Weighted cluster bounds for the t–J model on the diamond chain at n = 8/9

Spin-½ electrons move on an infinite one-dimensional lattice with sites A, B and C in each cell, and the operators c are projected so that no site is doubly occupied. Each cell's bonds, with the far end's cell offset in brackets, are A–B, A–C, B–A(1), C–A(1). Coordination numbers are 4 for A, and 2 for B and C.

  H = Σ_bonds [−t T_ij + J(S_i·S_j − (1/4) n_i n_j)],

with T_ij = Σ_σ (c†_iσ c_jσ + h.c.), n_i = n_i↑ + n_i↓ and S_i the spin at i. Here t = 1 and J = 1.5. There are n = 8/9 electrons per site, or 8/3 per cell, and e is the ground-state energy per site. How well do clusters of 2 to 10 sites bound e from below?

Bounds are rounded outwards (lower ones down, upper ones up), and levels are rounded down unless marked “about”. Unless stated otherwise, gaps and percentages come from the printed numbers.

Single bonds. Sharing each site's terms equally among its bonds writes H − μ Σ n_i, with μ = −1.3, as a sum of two-site operators h.
  4 per cell (1 = A, 2 = B): h = −T_12 + 1.5 S_1·S_2 − 0.375 n_1 n_2 + 0.325 n_1 + 0.65 n_2. With N = 0 to 2 electrons the lowest levels are 0, −0.5257 and −0.525.
A cell has ⟨Σ n_i⟩ = 8/3, so e ≥ [4 × (−0.5257) − 1.3 × 8/3]/3 ≥ −1.8565.

Upper bounds come from trial states. Uncorrelated sites, filled at random, have energy −32/81. A Fermi sea with one fixed spin direction on each site in a tripled cell (a net spin of 0.11 per site, densities that differ by up to 0.81 on equivalent sites) gives e ≤ −0.9091. Matrix-product states of bond dimension 16, 40 and 100 give e ≤ −1.1647, −1.1687 and −1.1700. A gap is the distance from a lower bound to −1.1700, relative to the energy −32/81 + 1.1700 ≈ 0.7749 gained over the uncorrelated sites.

Anderson's clusters. Averaging a ground state over the lattice's symmetries keeps its energy and gives equivalent terms equal means. The equivalent sites are B ~ C. So if a cluster operator h has the same total coefficient, for each type of term, as one cell of H − μ Σ n_i, then 3e − (8/3)μ = ⟨h⟩, which is at least the lowest level λ of h over all sectors of particle number and Sᶻ. Each bound has its own best μ, and a cluster's means refer to a mixture of the lowest states of h with the right density. The table gives the lower bound on e when each total is shared equally, and when the shares are optimized. Sites are named by position, so B1 is site B of cell 1.
row | sites | shape | bonds | largest sector | equal weights | optimized | gap | seconds
(a) | A0 B0 C0 | path | 2 | 6 | −1.5224 | −1.5224 | 45% | <0.1
(b) | A0 B0 A1 | path | 2 | 6 | −1.5254 | −1.5254 | 46% | <0.1
(c) | A0 B0 C0 A1 | 4-ring | 4 | 12 | −1.4396 | −1.4396 | 35% | <0.1
(d) | A0 B0 C0 A1 B1 | 4-ring, one dangling site | 5 | 30 | −1.3609 | −1.2937 | 16% | 0.1
(e) | A0 B0 C0 A1 B1 C1 | 4-ring, two dangling sites | 6 | 90 | −1.2796 | −1.2129 | 5.5% | 0.2
(f) | A0 B0 C0 A1 B1 C1 A2 | two 4-rings | 8 | 210 | −1.2975 | −1.2115 | 5.4% | 0.3
(g) | A0 B0 C0 A1 B1 C1 A2 B2 | two 4-rings, one dangling site | 9 | 560 | −1.2862 | −1.2063 | 4.7% | 0.9
(h) | A0 B0 C0 A1 B1 C1 A2 B2 C2 | two 4-rings, two dangling sites | 10 | 1680 | −1.2467 | −1.1931 | 3.0% | 3
(i) | A0 B0 C0 A1 B1 C1 A2 B2 C2 A3 | three 4-rings | 12 | 4200 | −1.2548 | −1.1915 | 2.8% | 4
With equal weights (f), (g) and (i) each lose to some smaller cluster. Optimized, (e) with 6 sites beats every equal-weight row.

Number the sites as listed, from 1. Row (d) has bonds 12 13 24 34 45. Its optimized weights, at μ = −0.4, round to
  h = −1.82(T_12 + T_13)/2 − 1.61(T_24 + T_34)/2 − 0.57 T_45 + 0.63(S_1·S_2 + S_1·S_3)/2 + 3.67(S_2·S_4 + S_3·S_4)/2 + 1.7 S_4·S_5 − 0.79(n_1 n_2 + n_1 n_3)/2 − 0.26(n_2 n_4 + n_3 n_4)/2 − 0.45 n_4 n_5 − 0.41 n_1 + 0.81 n_4 + 0.21(n_2 + n_3)/2 + 0.59 n_5.
With 0, 1, 2, … electrons the lowest levels are about 0.00, −1.71, −2.810, −2.811, −2.818, −2.815. The proved minimum gives e ≥ [−2.8185 − 0.4 × 8/3]/3 ≥ −1.2951. A separate certificate, not shown, has less rounded coefficients, and its own minimum over all particle numbers gives −1.2937.

Row (e) has bonds 12 13 24 34 45 46. Its optimized weights, at μ = −0.34, round to
  h = −0.94(T_12 + T_13)/2 − 1.95(T_24 + T_34)/2 − 1.11(T_45 + T_46)/2 + 0.1(S_1·S_2 + S_1·S_3)/2 + 3(S_2·S_4 + S_3·S_4)/2 + 2.9(S_4·S_5 + S_4·S_6)/2 − 1.23(n_1 n_2 + n_1 n_3)/2 − 0.96(n_2 n_4 + n_3 n_4)/2 + 0.69(n_4 n_5 + n_4 n_6)/2 + 0.41 n_1 − 0.07 n_4 + 1.13(n_2 + n_3)/2 − 0.45(n_5 + n_6)/2.
The levels are about 0.00, −1.55, −2.57, −2.735, −2.734, −2.733, −2.731. The proved minimum gives e ≥ [−2.7351 − 0.34 × 8/3]/3 ≥ −1.2140. A separate certificate with less rounded coefficients gives −1.2129.

Row (h) has bonds 12 13 24 34 45 46 57 67 78 79. In its certificate, at μ = −0.4, h is the sum over rows of the coefficient times the average of the operators.
operators | equal share | mean at equal shares (uncertified) | optimized coefficient, rounded
T_ij, total −4:
  T_12, T_13 | 1/5 | 0.00001 | −0.58
  T_24, T_34 | 1/5 | 0.0004 | −0.73
  T_45, T_46 | 1/5 | 0.004 | −1.09
  T_57, T_67 | 1/5 | 0.09 | −1.2
  T_78, T_79 | 1/5 | 0.45 | −0.4
S_i·S_j, total 6:
  S_1·S_2, S_1·S_3 | 1/5 | −0.49 | 0.08
  S_2·S_4, S_3·S_4 | 1/5 | −0.36 | 1.6
  S_4·S_5, S_4·S_6 | 1/5 | −0.35 | 1.78
  S_5·S_7, S_6·S_7 | 1/5 | −0.26 | 1.38
  S_7·S_8, S_7·S_9 | 1/5 | −0.22 | 1.16
n_i n_j, total −1.5:
  n_1 n_2, n_1 n_3 | 1/5 | 1.00 | −0.88
  n_2 n_4, n_3 n_4 | 1/5 | 1.00 | 0.14
  n_4 n_5, n_4 n_6 | 1/5 | 0.99 | −0.24
  n_5 n_7, n_6 n_7 | 1/5 | 0.83 | −0.88
  n_7 n_8, n_7 n_9 | 1/5 | 0.44 | 0.36
n_i on A, total 0.4:
  n_1 | 1/3 | 1.00 | 0.3
  n_4 | 1/3 | 1.00 | −0.05
  n_7 | 1/3 | 0.84 | 0.15
n_i on B and C, total 0.8:
  n_2, n_3 | 1/3 | 1.00 | 0.41
  n_5, n_6 | 1/3 | 0.99 | 0.61
  n_8, n_9 | 1/3 | 0.59 | −0.22
The levels are about 0.00, −1.07, −1.96, −2.23, −2.482, −2.508, −2.513, −2.513, −2.511, −2.514. The proved minimum gives e ≥ [−2.5142 − 0.4 × 8/3]/3 ≥ −1.1937. A separate certificate with less rounded coefficients gives −1.1931. Equal weights let ⟨n_2 n_4⟩ exceed ⟨n_7 n_8⟩ by 0.56, and the optimum brings both to about 0.82.

Reweighting (h) gains 0.0536, or 70% of its gap at equal weights. By the unrounded bounds of separate runs, reweighting only S_i·S_j gives 61% of that gain, only T_ij gives 35%, only n_i n_j gives 34% and only n_i gives 29%. Reweighting all but S_i·S_j gives 41%, all but T_ij gives 97%, all but n_i n_j gives 99% and all but n_i gives 99%.

The gap 0.0231 of (h) splits among the terms of H by the difference of their uncertified means:
term | coefficient per site | mean in the bound | in the best trial state | part of the gap
T_ij | −4/3 | 0.1258 | 0.1391 | −0.018
S_i·S_j | 2 | −0.3075 | −0.2935 | 0.028
n_i n_j | −0.5 | 0.8207 | 0.7952 | 0.013

Result: −1.1915 ≤ e ≤ −1.1700, a gap of 2.8%. The lower bound comes from row (i), by a separate certificate that is not shown. The best mean-field energy found, −0.9091, is too high by 0.2609 to 0.2824.